Interpolating in the repulsion: masses 1, 1 and ∞ and charges −1, −1 and 1.1

In the 3D continuum (ħ = 1), three particles with masses 1, 1 and ∞ and charges −1, −1 and 1.1 have
H = p₁²/2 + p₂²/2 + 1/r₁₂ − 1.1/r₁₃ − 1.1/r₂₃.
E is the bottom of the spectrum, with particle 3 fixed, with no exchange symmetry imposed.

Final and intermediate bounds are rounded outwards (lower ones down, upper ones up), with their coefficients rounded in the safe direction. Gaps come from the printed bounds.

1. Bazley's bound. Without 1/r₁₂ the ground state is exp(−1.1r₁₃ − 1.1r₂₃), at −0.605 − 0.605 = −1.21, and the next level is 0.45375 higher. That alone gives E ≥ −1.21. The bare ground state has ⟨r₁₂⟩ = 35/(16·1.1) = 175/88, so by Cauchy–Schwarz 1/r₁₂ is at least 1/(175/88) times its projector. That lifts this one state and leaves the next level where it is.
E ≥ −1.21 + min(1/(175/88), 0.45375) ≥ −0.7563. Let E(c) be the energy with c/r₁₂ as the repulsion. The same value −0.75625 already bounds E(0.903), since 0.45375·(175/88) ≤ 0.903, so the rest of the repulsion has gone unused.

2. A coupling at which nothing binds. Below the threshold, the deeper atom's energy, E(c) would be an eigenvalue (HVZ theorem), with an eigenfunction ψ. Following Lieb, take the inner product of its equation with r₁₃ψ. The p₁² term is positive by Hardy's inequality, particle 2's atom minus E(c) is positive, and particle 1's attraction gives minus its coupling. Adding the same for r₂₃ψ, c⟨(r₁₃ + r₂₃)/r₁₂⟩ is less than the sum of the attractive couplings, and it is at least c by the triangle inequality. At c = 1.1 + 1.1 = 2.2 no eigenvalue can lie below the threshold, so E(2.2) = −0.605.

3. Chords. E(c) is an infimum of linear functions, so it lies above its chords. More is true: after the best dilation a state has √(−⟨H⟩) = (net attraction)/(2√(kinetic energy)), which is linear in c, so their supremum √(−E) is convex and lies below its chords.
On the chord from c = 0 to 2.2, E = E(1) gives the far end the weight 1/2.2 = 5/11:
E ≥ −(6/11)·1.21 − (5/11)·0.605 = −0.935,
E ≥ −((6/11)·√1.21 + (5/11)·√0.605)² ≥ −0.9093.
On the chord from c = 0.903 to 2.2, E = E(1) gives the far end the weight (1 − 0.903)/(2.2 − 0.903) = 97/1297:
E ≥ −(1200/1297)·0.75625 − (97/1297)·0.605 ≥ −0.7450,
E ≥ −((1200/1297)·√0.75625 + (97/1297)·√0.605)² ≥ −0.7444.

4. A trial state. Any state's mean energy bounds E from above. Put r₁₂ = x + y, r₁₃ = x + z, r₂₃ = y + z, with volume r₁₂r₁₃r₂₃ dx dy dz. For the weight exp(−αx − βy − γz), let Π = αβγ. In units of 1/Π³, the overlap (the integral of 1) is 2(α + β + γ)(αβ + αγ + βγ) − 4Π, and the integral of 1/r₁₂ is 2α²β² + (α + β + γ)Π. By parts, ψ = e^(−F) has ⟨p²⟩ = ⟨∇²F⟩/2. Between two exponentials with exponents a, b and a′, b′ at a particle, its p² gives (a + b)(a′ + b′) − (ab′ + a′b)(1 − cos θ), with θ the angle there, and the integral of 1 − cos θ₁ is 4α²(β + γ). Take ψ = φ + χ, with φ = exp(r₁₂ − 8r₁₃ − 4r₂₃) and χ = exp(r₁₂ − 4r₁₃ − 8r₂₃).
φ² has (α, β, γ) = (14, 6, 24), Π = 2016 and overlap 2·44·564 − 4·2016 = 41568. 1/r₁₂ gives 2·84² + 88704 = 102816, 1/r₁₃ gives 2·336² + 88704 = 314496 and 1/r₂₃ gives 2·144² + 88704 = 130176.
Then p₁² gives −102816 + 8·314496 = 2413152 and p₂² gives −102816 + 4·130176 = 417888. The kinetic energy is (1/2)·2413152 + (1/2)·417888 = 1415520 and the net attraction is −102816 + 1.1·314496 + 1.1·130176 = 386323.2.
φχ has (α, β, γ) = (10, 10, 24), Π = 2400 and overlap 2·44·580 − 4·2400 = 41440. 1/r₁₂ gives 2·100² + 105600 = 125600, 1/r₁₃ gives 2·240² + 105600 = 220800 and 1/r₂₃ gives 2·240² + 105600 = 220800. The three 1 − cos θ give 13600, 13600 and 46080.
Then p₁² gives 21·41440 + 12·13600 = 1033440 and p₂² gives 21·41440 + 12·13600 = 1033440. The kinetic energy is (1/2)·1033440 + (1/2)·1033440 = 1033440 and the net attraction is −125600 + 1.1·220800 + 1.1·220800 = 360160.
χ² mirrors φ², so φχ counts with the relative weight (21/25)³ = 0.592704. The sums are about 66129.7 for the norm, 2028040 for the kinetic energy and 599791 for the attraction.
Multiplying the exponents by λ gives ⟨H⟩ ≤ 30.668λ² − 9.0699λ. At λ ≈ 0.1479, E ≤ −9.0699²/(4·30.668) ≤ −0.6705.

Result: −0.7444 ≤ E ≤ −0.6705. Relative to the threshold's magnitude, 0.605, the gaps are 89.2% (no repulsion), 14.2% (Bazley), 43.7% (chord from 0), 39.5% (its square-root form), 12.3% (chord from 0.903) and 12.2% (square-root chord from 0.903). A large basis gives −0.6748 (uncertified), 0.0696 above the lower bound and 0.0043 below the upper. The last particle's binding energy is between 0.0655 and 0.1394.